The best order of 7 unequal ions in a quartic well

7 classical particles move on the x axis: 3 of kind A (charge q = 1, trap energy 0.25x⁴), 1 of kind B (charge q = 3, trap energy 0.75x⁴), 1 of kind C (charge q = 4, trap energy x⁴) and 2 of kind D (charge q = 6, trap energy 1.5x⁴). A pair at distance r adds qq′/r. Find the order in the ground state, and enclose its energy E₀.

Bounds, including the cost of other orders, are rounded outwards (lower ones down, upper ones up), and the closest rival's energy down and its slack up. Percentages come from the printed bounds.

In a fixed order each pair energy is convex in x′ − x, so it lies above its tangent at trial positions, a constant force qq′/r². The particles then decouple. With G the net force on one from the others, minimizing qx⁴/4 − Gx gives E ≥ E_trial − Σ [qx⁴/4 − Gx + ¾(G⁴/q)^(1/3)] for that whole order. Take ADBACDA at −2.3217, −1.5598, −0.6306, −0.0785, 0.5425, 1.5616, 2.3238. For each later particle, a row gives the distance, the pair energy and the force on that particle.
A₁ | 0.7619, 7.8750492, 10.33607 | 1.6911, 1.7739933, 1.04902 | 2.2432, 0.4457917, 0.19873 | 2.8642, 1.3965505, 0.48759 | 3.8833, 1.5450776, 0.39788 | 4.6455, 0.2152621, 0.04634
D₂ | 0.9292, 19.3715024, 20.84751 | 1.4813, 4.0504962, 2.73442 | 2.1023, 11.4160681, 5.43028 | 3.1214, 11.5332863, 3.69491 | 3.8836, 1.5449583, 0.39782
B₃ | 0.5521, 5.4337982, 9.84205 | 1.1731, 10.229307, 8.71989 | 2.1922, 8.2109297, 3.74552 | 2.9544, 1.0154346, 0.3437
A₄ | 0.621, 6.4412238, 10.37234 | 1.6401, 3.6583135, 2.23054 | 2.4023, 0.4162677, 0.17328
C₅ | 1.0191, 23.5501913, 23.10881 | 1.7813, 2.245551, 1.26062
D₆ | 0.7622, 7.8719496, 10.32793
particle | G | qx³ | slack
A₁ | −12.51563 | −12.51464 | 3.0×10⁻⁸
D₂ | −22.76887 | −22.76974 | 8.6×10⁻⁹
B₃ | −0.75463 | −0.75229 | 7.7×10⁻⁷
A₄ | −0.00096 | −0.00048 | 5.2×10⁻⁶
C₅ | 0.64067 | 0.63864 | 5.8×10⁻⁷
D₆ | 22.84973 | 22.84866 | 1.3×10⁻⁸
A₇ | 12.54969 | 12.54863 | 3.5×10⁻⁸
The rows' pair energies sum to 13.2517244 + 47.9163113 + 24.8894695 + 10.515805 + 25.7957423 + 7.8719496, and the trap adds 32.5583317. The minimum for ADBACDA is therefore in [162.799327, 162.799334].

trial for ADBACDA | lower | upper | gap/E₀
equal spacing 0.8 from −2.4, matched to the equilibrium | 77 | 168 | 56%
equilibrium rounded to 0.1 | 155.4 | 163.4 | 4.9%
equilibrium rounded to 0.01 | 162.776 | 162.800 | 0.015%
equilibrium rounded to 0.001 | 162.785 | 162.800 | 0.0092%

The closest rival, ADACBDA, taken at −2.322, −1.561, −0.848, −0.227, 0.621, 1.56, 2.322, has the unbalanced forces −0.0035, 0.0195, −0.0243, −0.0016, 0.0347, −0.0529, 0.0102, so it can't go below its energy less its slack, 162.80455 − 0.00035 = 162.8042. Certifying all 210 orders (up to reflection) at their equilibria, in interval arithmetic, took 0.3 s. The table has the lowest 14 and the highest two.
rank | order | spacings | E, at least
1 | ADBACDA | 0.76, 0.93, 0.55, 0.62, 1.02, 0.76 | 162.799333
2 | ADACBDA | 0.76, 0.71, 0.62, 0.85, 0.94, 0.76 | 162.80453
3 | ADABCDA | 0.76, 0.70, 0.55, 0.85, 1.02, 0.76 | 162.8579
4 | AADBCDA | 0.38, 0.69, 0.96, 0.87, 1.03, 0.77 | 163.090
5 | AADCBDA | 0.38, 0.69, 1.05, 0.86, 0.95, 0.77 | 163.148
6 | ADACADB | 0.76, 0.71, 0.62, 0.64, 0.74, 0.92 | 163.323
7 | ACDABDA | 0.64, 1.00, 0.75, 0.57, 0.94, 0.77 | 163.380
8 | ABDACDA | 0.56, 0.91, 0.76, 0.65, 1.04, 0.77 | 163.402
9 | ADCAADB | 0.76, 1.02, 0.61, 0.37, 0.71, 0.92 | 163.454
10 | ACDBADA | 0.64, 1.00, 1.00, 0.56, 0.71, 0.76 | 163.533
11 | ADABACD | 0.76, 0.69, 0.53, 0.54, 0.61, 1.00 | 163.552
12 | ADBACAD | 0.76, 0.92, 0.54, 0.61, 0.60, 0.70 | 163.553
13 | ADABADC | 0.76, 0.70, 0.54, 0.56, 0.73, 0.99 | 163.573
14 | ADACABD | 0.76, 0.70, 0.61, 0.61, 0.54, 0.91 | 163.579
209 | BAAACDD | 0.48, 0.31, 0.32, 0.56, 1.07, 1.16 | 166.89
210 | BAAADDC | 0.49, 0.32, 0.33, 0.68, 1.25, 1.01 | 166.95
The first equilibrium's energy is at most 162.799334. So 162.799333 ≤ E₀ ≤ 162.799334, and the ground state is ADBACDA. Any inequivalent order costs at least 0.0051 more, about 0.0031% of E₀.